Testing six moments of two qubits

X, Y, Z are Pauli matrices. Does any state have these means?
  (a) ⟨X₂⟩ = 0.6, ⟨Z₁⟩ = 0.3, ⟨Z₂⟩ = 0.3, ⟨Y₁Y₂⟩ = 0.2, ⟨Z₁X₂⟩ = −0.4, ⟨Z₁Z₂⟩ = −0.4
  (b) ⟨X₂⟩ = 0.2, ⟨Z₁⟩ = 0, ⟨Z₂⟩ = 0.8, ⟨Y₁Y₂⟩ = −0.6, ⟨Z₁X₂⟩ = −0.6, ⟨Z₁Z₂⟩ = 0
  (c) ⟨X₂⟩ = −0.1, ⟨Z₁⟩ = 0, ⟨Z₂⟩ = 0.6, ⟨Y₁Y₂⟩ = 0.8, ⟨Z₁X₂⟩ = −0.6, ⟨Z₁Z₂⟩ = 0.1
  (d) ⟨X₂⟩ = −0.9, ⟨Z₁⟩ = 0, ⟨Z₂⟩ = −0.6, ⟨Y₁Y₂⟩ = 0, ⟨Z₁X₂⟩ = −0.1, ⟨Z₁Z₂⟩ = −0.1

(a) For A = x₁ + x₂·iY₁X₂ + x₃·Z₂ + x₄·Z₁Z₂ + x₅·iY₂ with real x, every state has ⟨A†A⟩ = xᵀMx ≥ 0. Here Mᵢⱼ is the real part of ⟨Oᵢ†Oⱼ⟩, for the operators O in A:
  M₁₁ = 1; M₁₂ = 0; M₁₃ = ⟨Z₂⟩; M₁₄ = ⟨Z₁Z₂⟩; M₁₅ = 0
  M₂₂ = 1; M₂₃ = −⟨Y₁Y₂⟩; M₂₄ = 0; M₂₅ = 0
  M₃₃ = 1; M₃₄ = ⟨Z₁⟩; M₃₅ = ⟨X₂⟩
  M₄₄ = 1; M₄₅ = ⟨Z₁X₂⟩
  M₅₅ = 1
With the given numbers, M = [[1, 0, 0.3, −0.4, 0], [0, 1, −0.2, 0, 0], [0.3, −0.2, 1, 0.3, 0.6], [−0.4, 0, 0.3, 1, −0.4], [0, 0, 0.6, −0.4, 1]]. No principal 2 × 2 minor is negative. Completing squares,
  10xᵀMx = (2/5)(5x₂ − x₃)² + (2/5)(3x₃ − 2x₄ + 5x₅)² + (1/10)(10x₁ + 3x₃ − 4x₄)² + (3/170)(17x₃ + 22x₄)² − (148/85)x₄².

The squared forms are independent, so a negative coefficient makes xᵀMx negative for some x, and no state has these means. For example, A = 1 − 2Z₂ + 2Z₁Z₂ + 2iY₂ demands 13 − 4⟨Z₂⟩ + 4⟨Z₁Z₂⟩ − 8⟨Z₁⟩ − 8⟨X₂⟩ + 8⟨Z₁X₂⟩ ≥ 0, but 13 − 4·0.3 + 4·(−0.4) − 8·0.3 − 8·0.6 + 8·(−0.4) = −0.2.

(b) With the given numbers, M = [[1, 0, 0.8, 0, 0], [0, 1, 0.6, 0, 0], [0.8, 0.6, 1, 0, 0.2], [0, 0, 0, 1, −0.6], [0, 0, 0.2, −0.6, 1]]. Completing squares,
  5xᵀMx = (1/5)(5x₁ + 4x₃)² + (1/5)(5x₂ + 3x₃)² + (1/5)(5x₄ − 3x₅)² + (1/80)(5x₃ + 16x₅)² − (5/16)x₃².

No state has these means: A = 2 + 2iY₁X₂ − 3Z₂ + Z₁Z₂ + iY₂ demands 19 − 12⟨Z₂⟩ + 4⟨Z₁Z₂⟩ + 12⟨Y₁Y₂⟩ − 6⟨Z₁⟩ − 6⟨X₂⟩ + 2⟨Z₁X₂⟩ ≥ 0, but 19 − 12·0.8 + 12·(−0.6) − 6·0.2 + 2·(−0.6) = −0.2.

(c) With the given numbers, M = [[1, 0, 0.6, 0.1, 0], [0, 1, −0.8, 0, 0], [0.6, −0.8, 1, 0, −0.1], [0.1, 0, 0, 1, −0.6], [0, 0, −0.1, −0.6, 1]]. Completing squares,
  10xᵀMx = (2/5)(5x₂ − 4x₃)² + (1/10)(10x₁ + 6x₃ + x₄)² + (1/10)(−x₃ − 6x₄ + 10x₅)² + (1/70)(−4x₃ + 21x₄)² − (23/70)x₃².

No state has these means: A = 2 − 3iY₁X₂ − 4Z₂ − Z₁Z₂ − iY₂ demands 31 − 16⟨Z₂⟩ − 4⟨Z₁Z₂⟩ − 24⟨Y₁Y₂⟩ + 8⟨Z₁⟩ + 8⟨X₂⟩ + 2⟨Z₁X₂⟩ ≥ 0, but 31 − 16·0.6 − 4·0.1 − 24·0.8 + 8·(−0.1) + 2·(−0.6) = −0.2.

(d) With the given numbers, M = [[1, 0, −0.6, −0.1, 0], [0, 1, 0, 0, 0], [−0.6, 0, 1, 0, −0.9], [−0.1, 0, 0, 1, −0.1], [0, 0, −0.9, −0.1, 1]]. Completing squares,
  10xᵀMx = 10x₂² + (1/10)(10x₁ − 6x₃ − x₄)² + (1/10)(−9x₃ − x₄ + 10x₅)² + (1/980)(−15x₃ + 98x₄)² − (1891/980)x₃².

No state has these means: A = 1 + 2Z₂ + 2iY₂ demands 9 + 4⟨Z₂⟩ + 8⟨X₂⟩ ≥ 0, but 9 + 4·(−0.6) + 8·(−0.9) = −0.6.